Order of two Bloch levels at U in an orthorhombic lattice with space group Pbcm

A particle in the infinite continuum has H = −∇² + V, with

V = −0.6 C₁ − C₂ + 0.6 C₃
C₁ = cos x
C₂ = sin x sin y
C₃ = sin x cos y sin z

The coordinates are the phases bᵢ·r of the cell's reciprocal basis, so ∇² = ∂x² + 0.75∂y² + 1.25∂z², with energies in units of ħ²b₁²/2m. Reciprocal vectors G = (h, j, l) have integer entries, and |G|² = h² + 0.75j² + 1.25l².

At Bloch vector k = (1/2, 0, 1/2), sector A is even under (x, y, z) → (−x, y + π, −z + π), and odd under (−x, y + π, z). Sector B is even under (−x, y + π, z), and odd under (−x, y + π, −z + π). Bound their lowest levels, E_A and E_B, and Δ = E_B − E_A.

Bounds are rounded outwards (lower ones down, upper ones up), and each term in a sum's upper bound is rounded up. Percentages and bounds on Δ come from the printed numbers.

Term by term V ≥ −(0.6×1 + 1×1 + 0.6×1) = −2.2, and subdividing the cell proves V ≥ v = −1.32.

Sector A has symmetrized waves of kinetic energy 0.5625, 1.3125, 1.3125, …, of which ten are needed.

function | kinetic energy t | mean square
f₁ = sin(x/2) cos(z/2) − sin(x/2) sin(z/2) | 0.5625 | 1/2
f₂ = cos(x/2) cos(y + z/2) + cos(x/2) sin(y − z/2) | 1.3125 | 1/2
f₃ = cos(x/2) sin(y + z/2) − cos(x/2) cos(y − z/2) | 1.3125 | 1/2
f₄ = sin(3x/2) cos(z/2) − sin(3x/2) sin(z/2) | 2.5625 | 1/2
f₅ = cos(3x/2) cos(y + z/2) + cos(3x/2) sin(y − z/2) | 3.3125 | 1/2
f₆ = cos(3x/2) sin(y + z/2) − cos(3x/2) cos(y − z/2) | 3.3125 | 1/2
f₇ = cos(x/2) cos(y + 3z/2) − cos(x/2) sin(y − 3z/2) | 3.8125 | 1/2
f₈ = cos(x/2) sin(y + 3z/2) + cos(x/2) cos(y − 3z/2) | 3.8125 | 1/2
f₉ = cos(3x/2) cos(y + 3z/2) − cos(3x/2) sin(y − 3z/2) | 5.8125 | 1/2
f₁₀ = cos(3x/2) sin(y + 3z/2) + cos(3x/2) cos(y − 3z/2) | 5.8125 | 1/2

C₁f₁ = −(1/2) f₁ + (1/2) f₄
C₂f₁ = (1/4) f₂ + (1/4) f₃ − (1/4) f₅ − (1/4) f₆
C₃f₁ = −(1/8) f₂ + (1/8) f₃ + (1/8) f₅ − (1/8) f₆ + (1/8) f₇ + (1/8) f₈ − (1/8) f₉ − (1/8) f₁₀
Vf₁ = 0.3 f₁ − 0.325 f₂ − 0.175 f₃ − 0.3 f₄ + 0.325 f₅ + 0.175 f₆ + 0.075 f₇ + 0.075 f₈ − 0.075 f₉ − 0.075 f₁₀

So f₁ has energy θ = 0.5625 + 0.3 = 0.8625, and squared couplings (after normalization) w₂ = 0.325² = 0.105625, w₃ = 0.175² = 0.030625, w₄ = 0.3² = 0.09, w₅ = 0.325² = 0.105625, w₆ = 0.175² = 0.030625, w₇ = 0.075² = 0.005625, w₈ = 0.075² = 0.005625, w₉ = 0.075² = 0.005625 and w₁₀ = 0.075² = 0.005625. Orthogonal to f₁, H ≥ t + v ≥ 1.3125 − 1.32 = −0.0075. By the Schur complement, any E below −0.0075 with Σ w/(t + v − E) ≤ θ − E is a lower bound. At E = −0.17 the sum is 0.13625/0.1625 + 0.09/1.4125 + 0.13625/2.1625 + 0.01125/2.6625 + 0.01125/4.6625 ≤ 0.839 + 0.064 + 0.064 + 0.005 + 0.003 = 0.975, and θ − E = 1.0325, so E_A ≥ −0.17. Temple's inequality gives nothing from f₁, since −0.0075, the bound on the sector's second level, doesn't exceed θ. V averages −0.3 in f₂, so f₁ + u f₂ has energy (0.8625 − 0.65 u + 1.0125 u²)/(1 + u²), and u = 0.8 gives E_A ≤ 0.61.

Sector B starts at t = 0.5625, 1.3125, 1.3125, …, of which ten are needed.

function | t | mean square
g₁ = cos(x/2) cos(z/2) − cos(x/2) sin(z/2) | 0.5625 | 1/2
g₂ = sin(x/2) sin(y + z/2) − sin(x/2) cos(y − z/2) | 1.3125 | 1/2
g₃ = sin(x/2) cos(y + z/2) + sin(x/2) sin(y − z/2) | 1.3125 | 1/2
g₄ = cos(3x/2) cos(z/2) − cos(3x/2) sin(z/2) | 2.5625 | 1/2
g₅ = sin(3x/2) sin(y + z/2) − sin(3x/2) cos(y − z/2) | 3.3125 | 1/2
g₆ = sin(3x/2) cos(y + z/2) + sin(3x/2) sin(y − z/2) | 3.3125 | 1/2
g₇ = sin(x/2) sin(y + 3z/2) + sin(x/2) cos(y − 3z/2) | 3.8125 | 1/2
g₈ = sin(x/2) cos(y + 3z/2) − sin(x/2) sin(y − 3z/2) | 3.8125 | 1/2
g₉ = sin(3x/2) sin(y + 3z/2) + sin(3x/2) cos(y − 3z/2) | 5.8125 | 1/2
g₁₀ = sin(3x/2) cos(y + 3z/2) − sin(3x/2) sin(y − 3z/2) | 5.8125 | 1/2

C₁g₁ = (1/2) g₁ + (1/2) g₄
C₂g₁ = (1/4) g₂ + (1/4) g₃ + (1/4) g₅ + (1/4) g₆
C₃g₁ = (1/8) g₂ − (1/8) g₃ + (1/8) g₅ − (1/8) g₆ + (1/8) g₇ + (1/8) g₈ + (1/8) g₉ + (1/8) g₁₀
Vg₁ = −0.3 g₁ − 0.175 g₂ − 0.325 g₃ − 0.3 g₄ − 0.175 g₅ − 0.325 g₆ + 0.075 g₇ + 0.075 g₈ + 0.075 g₉ + 0.075 g₁₀

Here θ = 0.5625 − 0.3 = 0.2625, and w₂ = 0.175² = 0.030625, w₃ = 0.325² = 0.105625, w₄ = 0.3² = 0.09, w₅ = 0.175² = 0.030625, w₆ = 0.325² = 0.105625, w₇ = 0.075² = 0.005625, w₈ = 0.075² = 0.005625, w₉ = 0.075² = 0.005625 and w₁₀ = 0.075² = 0.005625. E must stay below 1.3125 − 1.32 = −0.0075. At E = −0.32 the sum is 0.13625/0.3125 + 0.09/1.5625 + 0.13625/2.3125 + 0.01125/2.8125 + 0.01125/4.8125 ≤ 0.436 + 0.058 + 0.059 + 0.004 + 0.003 = 0.560, and θ − E = 0.5825, so E_B ≥ −0.32. Temple fails, as −0.0075 ≤ θ. V averages 0.3 in g₃, so g₁ + u g₃ has energy (0.2625 − 0.65 u + 1.6125 u²)/(1 + u²), and u = 0.23 gives E_B ≤ 0.19.

So far −0.93 ≤ Δ ≤ 0.36, which leaves the order open. Now let P project on a sector's n functions of least kinetic energy, listed above or not. Ritz's upper bound ignores the rest. Schur's lower bound keeps the couplings to them, but lowers V to −1.32 among them. Aronszajn's lowers W = V + 1.32 ≥ 0 to WP(PWP)⁻¹PW, and also bounds the second level, which Temple's inequality needs.

sector | n | Ritz (upper) | Schur | Aronszajn | Temple | (upper − best lower)/splitting | time
A | 1 | 0.87 | −0.17 | −0.08 | no bound | 274% | 3 ms
A | 3 | 0.57 | 0.29 | 0.35 | −0.42 | 63% | 3 ms
A | 7 | 0.455 | 0.420 | 0.423 | 0.258 | 9.2% | 5 ms
A | 16 | 0.4355 | 0.4315 | 0.4318 | 0.3939 | 1.1% | 6 ms
A | 37 | 0.432349 | 0.432322 | 0.432323 | 0.431772 | 0.0075% | 6 ms
A | 83 | 0.43232533 | 0.43232526 | 0.43232526 | 0.43232305 | 2.0×10⁻⁵% | 21 ms
B | 1 | 0.27 | −0.32 | −0.20 | no bound | 135% | 5 ms
B | 3 | 0.17 | 0.03 | 0.04 | −0.12 | 37% | 3 ms
B | 7 | 0.095 | 0.081 | 0.082 | 0.063 | 3.7% | 5 ms
B | 16 | 0.0865 | 0.0848 | 0.0849 | 0.0795 | 0.46% | 6 ms
B | 37 | 0.085145 | 0.085113 | 0.085114 | 0.084899 | 0.0089% | 8 ms
B | 83 | 0.08511665 | 0.08511655 | 0.08511655 | 0.08511536 | 2.9×10⁻⁵% | 18 ms

Hence −0.34720878 ≤ Δ ≤ −0.34720861, and B is lower. Among all the levels at this k (uncertified), E_A is shared by bands 3 and 4 and E_B is shared by bands 1 and 2.

First-order perturbation theory gives Δ = −0.6. Second order gives 0.8625 − 0.13625/0.75 − 0.09/2 − 0.13625/2.75 − 0.01125/3.25 − 0.01125/5.25 ≈ 0.581 for A, which is provably too high, by about 43% of |Δ|. For B it gives 0.2625 − 0.13625/0.75 − 0.09/2 − 0.13625/2.75 − 0.01125/3.25 − 0.01125/5.25 ≈ −0.019, which is provably too low, by about 30% of |Δ|.

Against E_B ≈ 0.08512, at n = 7 the Ritz value, 0.09403, is 0.00891 too high and the Schur bound, 0.08120, is 0.00392 too low. The omitted part of the state has mean kinetic energy 4.4 and mean potential −0.1 (uncertified), where the bound assumes −1.32. Giving every omitted function the least of their kinetic energies, 3.5625, makes the Schur bound 0.07491, which multiplies its error by 2.6. Using the floor −2.2 instead makes the Schur bound 0.07475, which multiplies its error by 2.6.